How much charge puts SH¹⁶⁺'s 1sσ level at −112.5?

An electron in ℝ³ has H = −½Δ − λ(16/r_A + 1/r_B) in atomic units, with A and B fixed 0.2 apart. 1sσ is the lowest level with axial angular momentum 0. We enclose the coupling λ at which its energy is −112.5.

Bounds are rounded outwards (lower ones down, upper ones up), and the denominator ⟨P·WP⟩ is rounded down. Gaps come from the printed bounds.

Put ξ = (r_A+r_B)/0.2, η = (r_B−r_A)/0.2 and ψ = e^(−1.5ξ)P(ξ,η). Times 2r_Ar_B, the equation becomes LP = λWP, with W = 3.4ξ + 3η ≥ 0.4 and
LP = −(ξ²−1)(P_ξξ − 3P_ξ) − 2ξ(P_ξ − 1.5P) − (1−η²)(P_ηη − 2.25P) + 2ηP_η.
L is symmetric for the weight e^(−3ξ), under which ξ and η are independent, with ⟨ξ⟩ = 4/3, ⟨ξ²⟩ = 17/9, ⟨η²⟩ = 1/3, ⟨η⁴⟩ = 1/5, ⟨η⁶⟩ = 1/7, ⟨η⁸⟩ = 1/9, ⟨η¹⁰⟩ = 1/11 and ⟨η¹²⟩ = 1/13.

λ is the lowest eigenvalue of this problem, and Temple's bound needs a floor ρ under the second. The values of 1/λ are the eigenvalues of the attraction relative to −½Δ + 112.5. For one charge Z they are (1/15)Z times 1 (once), 1/2, 1/3, …, from hydrogen's levels at m = 0. By Weyl's inequality, the sum's second is at most A's second plus B's first. So 1/λ₂ ≤ (16/15)(1/2) + (1/15)(1), and ρ = 5/3 will do. Adding the two top ones already gives λ ≥ 15/17.

L acts as
L(1) = 2.25 + 3ξ − 2.25η²,
L(η) = 4.25η + 3ξη − 2.25η³,
L(η²) = −2 + 8.25η² + 3ξη² − 2.25η⁴,
L(η³) = −6η + 14.25η³ + 3ξη³ − 2.25η⁵,
L(η⁴) = −12η² + 22.25η⁴ + 3ξη⁴ − 2.25η⁶,
so P = 12 + 17η + 13η² + 7η³ + 2η⁴ has LP = 1 + 36ξ + 30.25η + 51ξη + 56.25η² + 39ξη² + 61.5η³ + 21ξη³ + 15.25η⁴ + 6ξη⁴ − 15.75η⁵ − 4.5η⁶ and WP = 40.8ξ + 36η + 57.8ξη + 51η² + 44.2ξη² + 39η³ + 23.8ξη³ + 21η⁴ + 6.8ξη⁴ + 6η⁵.
Then ⟨P·LP⟩/⟨P·WP⟩ ≈ 2692.025/2931.411, the mean, is between 0.91833 and 0.91834, so λ ≤ 0.91834. The residual f = LP − 0.92WP is
1 − 1.536ξ − 2.87η − 2.176ξη + 9.33η² − 1.664ξη² + 25.62η³ − 0.896ξη³ − 4.07η⁴ − 0.256ξη⁴ − 21.27η⁵ − 4.5η⁶.
Averaged over η, f² is about 12.841 − 18.422ξ + 7.3762ξ², and its exact coefficients give ⟨f²⟩ ≤ 2.22. The variance is at most ⟨f²/W⟩/⟨P·WP⟩, and W ≥ 0.4 puts that under 2.22/(0.4×2931.411) ≤ 0.00190. Temple's bound, mean − variance/(ρ − mean), is λ ≥ 0.91833 − 0.00190/(5/3 − 0.91834) ≥ 0.9157.

Goerisch's device recovers what W ≥ 0.4 wastes: for any polynomial w, ⟨f²/W⟩ ≤ 2⟨fw⟩ − ⟨Ww²⟩ + ⟨(f−Ww)²⟩/0.4. From 5.55 at w = 0, the best w of degrees (0,1) in ξ and η gives 5.14 (λ ≥ 0.91598), (1,2) gives 3.54 (λ ≥ 0.91671), (1,4) gives 0.964 (λ ≥ 0.91789), (2,6) gives 0.386 (λ ≥ 0.91815) and (4,8) gives 0.366 (λ ≥ 0.91816).

At w = 0, dropping any term but the 12 from 12 + 17η + 13η² + 7η³ + 2η⁴ leaves only λ ≤ 1.09 without 17η, only λ ≤ 0.974 without 13η², [0.620, 0.930] without 7η³ and [0.886, 0.920] without 2η⁴.

Lehmann's method maximizes Temple's bound over all P of given degrees in ξ and η, still with ρ = 5/3. The small w has the same degrees as P, and the large w, which the gap refers to, one more in ξ and two more in η. Each row raises whichever degree turns out to help more.
degrees | λ ≥ (small w) | λ ≥ (large w) | λ ≤ | gap/λ | time
(0,0) | none | 0.368 | 1.214 | 92% | 3 ms
(0,1) | 0.483 | 0.875 | 0.968 | 10% | 4 ms
(0,2) | 0.871 | 0.910 | 0.924 | 1.5% | 8 ms
(0,3) | 0.9118 | 0.9170 | 0.9186 | 0.17% | 10 ms
(0,4) | 0.91713 | 0.91814 | 0.91833 | 0.021% | 20 ms
(0,5) | 0.917494 | 0.918221 | 0.918318 | 0.011% | 20 ms
(1,5) | 0.9182343 | 0.9182765 | 0.9182857 | 0.0010% | 60 ms
(2,5) | 0.9182735 | 0.9182816 | 0.9182849 | 0.00036% | 0.1 s
(2,6) | 0.91828062 | 0.91828396 | 0.91828471 | 8.2×10⁻⁵% | 0.2 s

By scaling, charges 16 and 1 at the distance 0.2λ have the energy (−112.5)/λ². By the virial theorem, distance times energy falls as they part, so SH¹⁶⁺ at 0.2 has 1sσ below (−112.5)/0.918285 ≤ −122.5.